The equation of state of the Hubbard model with correlated hopping on the two-leg ladder

Spin-½ electrons move on an infinite one-dimensional lattice with sites A and B in each cell. Each cell's bonds, with the far end's cell offset in brackets, are of two types:
  α (legs): A–A(1), B–B(1)
  β (rungs): A–B
Each site has three bonds.

  H = Σ_bonds [−t T_ij + κ(X_ij + X_ji)] + Σ_sites U d_i,

with T_ij = Σ_σ (c†_iσ c_jσ + h.c.), n_i = n_i↑ + n_i↓, d_i = n_i↑ n_i↓ and X_ij = Σ_σ (c†_iσ c_jσ + h.c.) n_i,−σ. Here t = 1, κ = −0.5 and U = 3. Let e(n) be the ground-state energy per site at n electrons per site. What do bounds on it prove about the chemical potential, the charge gap at n = 1/2 and phase separation?

Bounds are rounded outwards (lower ones down, upper ones up), and the lines' intercepts down; a tiny safety margin can shift even round values. Percentages come from the printed numbers.

Lower bounds come from Anderson's argument. In a symmetry-averaged state equivalent terms have equal means, so one cell of H − μ Σ n_i has the same mean as any cluster operator h with the same total coefficient for each type of term. That mean is at least the lowest level of h over all particle numbers. All sites are equivalent. The coefficients are optimized on the sites A0 A1 B1 A2, and then on A0 B0 A1 B1 A2 B2 A3 B3, there with T_ij and S_i·S_j allowed on further pairs (S_i the spin at i), in 4 s a point. Sites are named by position, so B1 is site B of cell 1. Upper bounds are from matrix-product states of bond dimension up to 56. The gap between the two is given relative to the energy that the upper bound gains over uncorrelated sites, filled at random so as to minimize just the on-site terms.

At n = 1/2, with sites numbered from 1 as listed, the coefficients on four sites, at μ = −1.4, round to
  h = −2(T_12 + T_24)/2 − T_23 − 1.16(X_12 + X_42)/2 − 0.84(X_21 + X_24)/2 − 0.39 X_23 − 0.61 X_32 + 2.86(d_1 + d_4)/2 + 1.64 d_2 + 1.5 d_3 + 0.02(n_1 + n_4)/2 + 2.77 n_2 + 0.01 n_3.
With 0, 1, 2, … electrons the lowest levels are about 0.00, −0.82, −1.982, −1.977, −1.971, −1.04, 0.03, 4.90, 11.60. The proved minimum gives e ≥ [−1.9825 − 1.4]/2 ≥ −1.692.

The table's other lower bounds, including all those on 8 sites, come from separate certificates that are not shown. Unless stated otherwise, what follows uses the better lower bound in each row. Each certificate holds at every density, as a line of slope μ below e(n).
n | lower bound, 4 sites | lower bound, 8 sites | upper bound | uncorrelated sites | gap | the better bound's line
1/4 | −0.846 | −0.801 | −0.744 | 0 | 7.7% | −0.041 − 3.043n
1/2 | −1.692 | −1.334 | −1.245 | 0 | 7.1% | −0.538 − 1.593n
3/4 | −1.920 | −1.627 | −1.462 | 0 | 11% | −0.786 − 1.122n
1 | −1.955 | −1.626 | −1.484 | 0 | 9.6% | −2.233 + 0.607n
5/4 | −1.673 | −1.309 | −1.115 | 0.750 | 10% | −4.776 + 2.773n
3/2 | −1.017 | −0.526 | −0.396 | 1.500 | 6.9% | −6.945 + 4.279n
7/4 | 0.749 | 0.851 | 0.947 | 2.250 | 7.4% | −12.819 + 7.811n
Exactly, e(0) = 0 and e(2) = 3.

Since e is convex, its slopes on either side of n lie between those of any chords to a lower and a higher density. The best chords give:
  n = 1/4: μ ≥ (−0.801 − 0)/0.25 ≥ −3.21 and μ ≤ (−1.245 + 0.801)/0.25 ≤ −1.77
  n = 1/2: μ ≥ (−1.334 + 0.744)/0.25 ≥ −2.36 and μ ≤ (−1.462 + 1.334)/0.25 ≤ −0.51
  n = 3/4: μ ≥ (−1.627 + 1.245)/0.25 ≥ −1.53 and μ ≤ (−1.484 + 1.627)/0.25 ≤ 0.58
  n = 1: μ ≥ (−1.626 + 1.462)/0.25 ≥ −0.66 and μ ≤ (−1.115 + 1.626)/0.25 ≤ 2.05
  n = 5/4: μ ≥ (−1.309 + 1.484)/0.25 ≥ 0.70 and μ ≤ (−0.396 + 1.309)/0.25 ≤ 3.66
  n = 3/2: μ ≥ (−0.526 + 1.115)/0.25 ≥ 2.35 and μ ≤ (0.947 + 0.526)/0.25 ≤ 5.90
  n = 7/4: μ ≥ (0.851 + 0.396)/0.25 ≥ 4.98 and μ ≤ (3 − 0.851)/0.25 ≤ 8.60
The charge gap at n = 1/2, the jump of the slope, is at most −0.51 + 2.36 = 1.85. Chords cannot show that it is positive.

If two densities coexist, e is linear between them. That rules out these pairs, and any that enclose them:
  0 and 1/2: mixed with weights 1/2 and 1/2, they have energy at least −0.667, but e(1/4) ≤ −0.744;
  1/4 and 3/4: mixed with weights 1/2 and 1/2, they have energy at least −1.214, but e(1/2) ≤ −1.245;
  3/4 and 5/4: mixed with weights 1/2 and 1/2, they have energy at least −1.468, but e(1) ≤ −1.484;
  1 and 3/2: mixed with weights 1/2 and 1/2, they have energy at least −1.076, but e(5/4) ≤ −1.115;
  5/4 and 7/4: mixed with weights 1/2 and 1/2, they have energy at least −0.229, but e(3/2) ≤ −0.396;
  3/2 and 2: mixed with weights 1/2 and 1/2, they have energy at least 1.237, but e(7/4) ≤ 0.947.

At a given μ the density minimizes e − μn. A line a + sn and a trial value Φ of e − μn then require a + (s − μ)n ≤ Φ.
  At μ = −1 the state with n = 1/2 reaches −0.745, so n ≥ (−0.745 + 0.538)/(−1.593 + 1) ≥ 0.34 and n ≤ (−0.745 + 2.233)/(0.607 + 1) ≤ 0.93.
  At μ = 1.5 the state with n = 5/4 reaches −2.990, so n ≥ (−2.990 + 2.233)/(0.607 − 1.5) ≥ 0.84 and n ≤ (−2.990 + 4.776)/(2.773 − 1.5) ≤ 1.41.
  At μ = 3.5 the state with n = 3/2 reaches −5.646, so n ≥ (−5.646 + 4.776)/(2.773 − 3.5) ≥ 1.19 and n ≤ (−5.646 + 12.819)/(7.811 − 3.5) ≤ 1.67.
  At μ = 5.5 the state with n = 7/4 reaches −8.678, so n ≥ (−8.678 + 4.776)/(2.773 − 5.5) ≥ 1.43 and n ≤ (−8.678 + 12.819)/(7.811 − 5.5) ≤ 1.80.